Ground state of 7 particles with the Riesz repulsion 1/r² in a 2D harmonic trap

7 identical classical particles move in 2 dimensions, each with the energy U = ρ²/2 at distance ρ from the centre. Each of the 21 pairs adds v = 1/r², with r the straight-line distance. Enclose the lowest energy E₀ over all configurations.

Bounds, including the cost of any other n, are rounded outwards (lower ones down, upper ones up). Gaps come from the printed bounds.

The tangent in r² at r = 1.94 gives v ≥ 0.5314 − 0.070599r² (rounded outwards). As Σ_pairs r² ≤ 7 Σρ², each particle is left with U − 0.494193ρ² ≥ 0, and E₀ ≥ 11.15. A regular 7-gon at ρ = 1.41 has the distances 1.224, 2.205, 2.749. Unrounded, they give v = 0.668, 0.206, 0.132, with U = 0.9941, so E₀ ≤ 14.001.

The best of 600 numerical descents (6 mirror lines), with its particles grouped by ρ, and with distances and energies from the unrounded positions:
particles | ρ | azimuths φ (°) | nearest r | ΣU | Σv within
1 | 0 | – | 1.489 | 0 | 0
6 | 1.489 | 0 60 120 180 240 300 | 1.489 | 6.65207 | 3.94614
Pairs between rows add 2.70593. The total, verified and rounded up, gives E₀ ≤ 13.30414.

Let K(x, x′) = Σ_m K_m(ρ, ρ′) cos m(φ − φ′). If each K_m is a positive semidefinite form in a few functions of ρ, then Σ_ij K, with i = j included, is a sum of squares. Subtracting it and sharing the one-body terms among the pairs gives E₀ ≥ 21 min [v − 2K(x, x′) + W(x) + W(x′)] with W = [U − K(x, x)]/6. With functions adapted to the trial configuration above, a semidefinite program picks K at sampled positions, and the minimum is then bounded rigorously on small cells, and far out by the growth of U. Its dual, the relaxed optimum, is a pair distribution that no configuration need have. The table gives its (uncertified) particle count and mean ρ in zones cut midway between the rows above, omitting zones with under 0.01 and merging neighbours whose means nearly coincide. Gaps are relative to 7a|v′(a)| = 6.31, with a = 1.49 the median nearest distance.
functions for m = 0, 1, … | relaxed optimum | lower bound | gap | seconds
2 1 1 | 0.81 at 0.07, 6.19 at 1.32 | 12.00 | 21% | 3.8
3 2 1 1 | 7 at 1.28 | 12.899 | 6.4% | 4.4
4 3 2 2 1 1 | 1 at ≈0, 6 at 1.49 | 13.30360 | 0.0086% | 4.2

A harmonic costs nothing on a thin ring where its own sum vanishes. On the trial's largest row, the unrounded angles give Σ_ij cos m(φ − φ′) = 0 for m = 1 to 5. Most of the best kernel's gap of 0.00054 is lost in passing from sampled positions to whole cells.

The number n of particles with ρ < 0.75 is 1 in the trial and 1 in the best kernel's relaxed optimum. Once n is fixed, pairs with two, one or no particles there can have separate minima. For n = 1 a new kernel gives 6 × 0.64013096 + 15 × 0.63082815 ≥ 13.30320. One more kernel is made for n = 0 and one for n = 2 to 7 together (15 s in all), and each n takes the best bound from any kernel, the earlier ones included:
n | E, at least
0 | 13.49181
1 | 13.30360
2 | 13.46311
3 | 13.65220
4 to 7 | 13.80063
Every ground state thus has n = 1, and any other n costs at least 0.15 more. In all, 13.30360 ≤ E₀ ≤ 13.30414, a gap of 0.0086% against the tangent's 34%.